Positive operators on three qubits: is (A + B)² ≥ A²?

X, Y, Z are Pauli matrices, and a string is a product of them. Show that A and B are nonnegative, and decide whether (A + B)² ≥ A², as it would be for numbers.
  (a) A = 8 + 4X₃ − 3Z₃ − 3Z₁Z₃; B = 7 − 2Z₁ + Z₁Z₂ − 4X₂Z₃
  (b) A = 7 − 4X₃ − 3Z₃ − 2Z₁Z₃; B = 5 − 2Z₁ + 2Z₁Z₂ − 2X₂Z₃

Bounds are rounded outwards (lower ones down, upper ones up).

(a) A sum Σ aP of mutually anticommuting strings squares to Σ a², so it is at least −√(Σ a²). Splitting the terms into such groups,
  4X₃ − 3Z₃ ≥ −√(16 + 9) = −5
  −3Z₁Z₃ ≥ −3
and A ≥ 0. Likewise
  Z₁Z₂ − 4X₂Z₃ ≥ −√(1 + 16) = −√17
  −2Z₁ ≥ −2
and B ≥ 5 − √17 ≥ 0.87. If A and B commuted, that would settle it. But AB − BA = 32iX₂Y₃.

Anticommuting pairs drop out of the symmetric product: AB + BA = 112 − 16Z₁X₃ + 8Z₁Z₂X₃ + 56X₃ − 30Z₁Z₃ − 6Z₁Z₂Z₃ + 24X₂ − 30Z₃ − 6Z₂Z₃ + 24Z₁X₂ − 32Z₁ + 16Z₁Z₂ − 64X₂Z₃, and B² = 70 − 4Z₂ + 16Z₁X₂Z₃ − 28Z₁ + 14Z₁Z₂ − 56X₂Z₃. The question is whether M = (A + B)² − A² = AB + BA + B² = 182 + 2H is nonnegative, where H = −8Z₁X₃ + 4Z₁Z₂X₃ + 28X₃ − 15Z₁Z₃ − 3Z₁Z₂Z₃ + 12X₂ − 15Z₃ − 3Z₂Z₃ + 12Z₁X₂ − 30Z₁ + 15Z₁Z₂ − 60X₂Z₃ − 2Z₂ + 8Z₁X₂Z₃.

Take the state (unnormalized, with Z = 1 on ↑):
  3|↑↑↑⟩ + 4|↑↓↑⟩ − |↑↓↓⟩ on sites 1, 2 and 3, with ⟨Z₁⟩ = 1, ⟨X₂⟩ = ⟨Z₃⟩ = ⟨Z₁X₂⟩ = ⟨Z₁Z₃⟩ = ⟨X₂Z₃⟩ = ⟨Z₁X₂Z₃⟩ = 12/13, ⟨Z₂⟩ = ⟨X₃⟩ = ⟨Z₁Z₂⟩ = ⟨Z₁X₃⟩ = −4/13, ⟨Z₂Z₃⟩ = ⟨Z₁Z₂Z₃⟩ = −3/13, ⟨Z₁Z₂X₃⟩ = 4/13
This gives ⟨H⟩ = −8·(−4/13) + 4·(4/13) + 28·(−4/13) − 15·(12/13) − 3·(−3/13) + 12·(12/13) − 15·(12/13) − 3·(−3/13) + 12·(12/13) − 30 + 15·(−4/13) − 60·(12/13) − 2·(−4/13) + 8·(12/13) = −1184/13 ≤ −91.0769. Then ⟨M⟩ = 182 + 2·(−1184/13) = −2/13 ≤ −0.1538, so the inequality is false. M's least eigenvalue (uncertified) is about −0.284.

(b) Grouping the terms,
  −4X₃ − 3Z₃ ≥ −√(16 + 9) = −5
  −2Z₁Z₃ ≥ −2
and A ≥ 0. Likewise
  2Z₁Z₂ − 2X₂Z₃ ≥ −√(4 + 4) = −2√2
  −2Z₁ ≥ −2
and B ≥ 3 − 2√2 ≥ 0.17. But AB − BA = −16iX₂Y₃.

Now AB + BA = 70 + 16Z₁X₃ − 16Z₁Z₂X₃ − 40X₃ − 8Z₁Z₃ − 12Z₁Z₂Z₃ + 12X₂ − 22Z₃ − 8Z₂Z₃ + 8Z₁X₂ − 28Z₁ + 28Z₁Z₂ − 28X₂Z₃, and B² = 37 − 8Z₂ + 8Z₁X₂Z₃ − 20Z₁ + 20Z₁Z₂ − 20X₂Z₃. The question is whether M = AB + BA + B² = 107 + 2H is nonnegative, where H = 8Z₁X₃ − 8Z₁Z₂X₃ − 20X₃ − 4Z₁Z₃ − 6Z₁Z₂Z₃ + 6X₂ − 11Z₃ − 4Z₂Z₃ + 4Z₁X₂ − 24Z₁ + 24Z₁Z₂ − 24X₂Z₃ − 4Z₂ + 4Z₁X₂Z₃.

Take the state:
  2|↑↑↓⟩ − 4|↑↓↑⟩ − 5|↑↓↓⟩ on sites 1, 2 and 3, with ⟨Z₁⟩ = 1, ⟨X₂⟩ = ⟨Z₁X₂⟩ = −4/9, ⟨Z₂⟩ = ⟨Z₁Z₂⟩ = −37/45, ⟨X₃⟩ = ⟨Z₁X₃⟩ = 8/9, ⟨Z₃⟩ = ⟨Z₁Z₃⟩ = −13/45, ⟨X₂Z₃⟩ = ⟨Z₁X₂Z₃⟩ = 4/9, ⟨Z₂Z₃⟩ = ⟨Z₁Z₂Z₃⟩ = 1/9, ⟨Z₁Z₂X₃⟩ = −8/9
This gives ⟨H⟩ = 8·(8/9) − 8·(−8/9) − 20·(8/9) − 4·(−13/45) − 6·(1/9) + 6·(−4/9) − 11·(−13/45) − 4·(1/9) + 4·(−4/9) − 24 + 24·(−37/45) − 24·(4/9) − 4·(−37/45) + 4·(4/9) = −487/9 ≤ −54.1111. Then ⟨M⟩ = 107 + 2·(−487/9) = −11/9 ≤ −1.2222, so the inequality is false. M's least eigenvalue is about −1.361.